Ground-state bootstrap of three coupled Kerr oscillators with one-photon driving

Bosonic modes a, b and c have, with no cut-off on the number of quanta,
  H = a†²a² + 0.25(a† + a) + b†²b² + 0.25(b† + b) + c†²c² + 0.25(c† + c) + (a†b† + ab) + (a†c† + ac).
Bound its lowest eigenvalue E₀ on both sides.

Bounds, including derived ones, are rounded outwards (lower ones down, upper ones up). Widths and growth factors come from the printed numbers.

Means are taken in a ground state, averaged over (b, c) → (c, b) and complex conjugation, so they are real. The equations of motion are
  [a, H] = 2a†a² + b† + c† + 0.25
  [b, H] = 2b†b² + a† + 0.25
  [c, H] = 2c†c² + a† + 0.25
Stationarity, ⟨[O, H]⟩ = 0, gives
  O = a: 2⟨a†a²⟩ + ⟨b⟩ + ⟨c⟩ + 0.25 = 0
  O = b: 2⟨b†b²⟩ + ⟨a⟩ + 0.25 = 0
  O = a²: 4⟨a†a³⟩ + 2⟨a²⟩ + 2⟨b†a⟩ + 2⟨c†a⟩ + 0.5⟨a⟩ = 0
  O = a†b: −2⟨a†b†a²⟩ + 2⟨b†²ab⟩ + ⟨a²⟩ − ⟨b²⟩ − ⟨bc⟩ + 0.25⟨a⟩ − 0.25⟨b⟩ = 0
  O = ab: 2⟨a†a²b⟩ + 2⟨b†ab²⟩ + ⟨a†a⟩ + ⟨b†b⟩ + ⟨c†b⟩ + 0.25⟨a⟩ + 0.25⟨b⟩ + 1 = 0
No operator lowers the ground energy, so ⟨O†[H, O]⟩ ≥ 0:
  O = a: −2⟨a†²a²⟩ − ⟨ab⟩ − ⟨ac⟩ − 0.25⟨a⟩ ≥ 0
  O = a†: 2⟨a†²a²⟩ + 4⟨a†a⟩ + ⟨ab⟩ + ⟨ac⟩ + 0.25⟨a⟩ ≥ 0
  O = b: −2⟨b†²b²⟩ − ⟨ab⟩ − 0.25⟨b⟩ ≥ 0
  O = b†: 2⟨b†²b²⟩ + ⟨ab⟩ + 4⟨b†b⟩ + 0.25⟨b⟩ ≥ 0
  O = a†a: −⟨ab⟩ − ⟨ac⟩ − 0.25⟨a⟩ ≥ 0
  O = a†b: 2⟨a†²b†a²b⟩ − 2⟨a†b†²ab²⟩ − ⟨a†a²b⟩ + 4⟨a†b†ab⟩ + ⟨b†ab²⟩ + ⟨b†abc⟩ − 2⟨b†²b²⟩ − 0.25⟨a†ab⟩ + 0.25⟨b†ab⟩ − 2⟨ab⟩ − 0.25⟨b⟩ ≥ 0

By themselves, squares O†O with O above degree 2 add nothing, since their leading terms can't cancel. They count in the rows that impose both ⟨O†O⟩ ≥ 0 and ⟨O†[H, O]⟩ ≥ 0. The table has the least and greatest ⟨H⟩ that the constraints allow, for all O up to a degree, from exactly checked semidefinite duals. The width between them is relative to 1.42, the best upper bound's gain over the best coherent state, whose energy is about −1.763.

constraints | free moments | lower | upper | width | seconds
squares only | 64 | −3.232 | none | — | 0.08
both, degree 2 | 110 | −3.232 | −1.39 | 1.3 | 0.4
both, degree 3 | 410 | −3.196 | −2.96 | 0.17 | 36

A trial state with 18 oscillator states a mode gives E₀ ≤ −3.184. With constraints left out at degree 3, each bound's distance from the opposite end of the best interval, [−3.196, −3.184], grows by the factor in brackets:

restriction | lower | upper
O above degree 2 only annihilates | −3.230 (×3.8) | −1.50 (×7.2)
O above degree 2 has at most one creation operator | −3.206 (×1.8) | −2.07 (×4.8)
no O above degree 2 mixes modes | −3.226 (×3.5) | −1.44 (×7.4)
⟨O†[H, O]⟩ ≥ 0 only to degree 2, stationarity kept | −3.197 (×1.1) | −2.15 (×4.4)
⟨O†O⟩ only to degree 2 | −3.229 (×3.8) | −2.53 (×2.8)

With ⟨H⟩ at most the trial state's energy, the constraints bound other means, beside uncertified values.

mean of | certified at degree 3 | an optimum with squares only
a†a | [1.093, 1.146] | 1.13
b†b | [0.913, 0.970] | 0.94
a†²a² | [0.686, 0.748] | 0.71
a† + a | [1.13, 1.36] | 1.14
a†² + a² | [0.192, 0.253] | 0.18
a†b + b†a | [−0.433, −0.353] | −0.32
a†b† + ab | [−2.205, −2.173] | −2.21
a†b†ab | [1.313, 1.359] | 1.36

The best coherent state, rounded to a = 0.9, b = −0.8 and c = −0.8, gives E₀ ≤ −1.754. The ratio ⟨a†²a²⟩/⟨a†a⟩² is in [0.52, 0.63], so the number distribution is narrower than Poisson's. The covariance of a†a and b†b is positive, in [0.20, 0.37].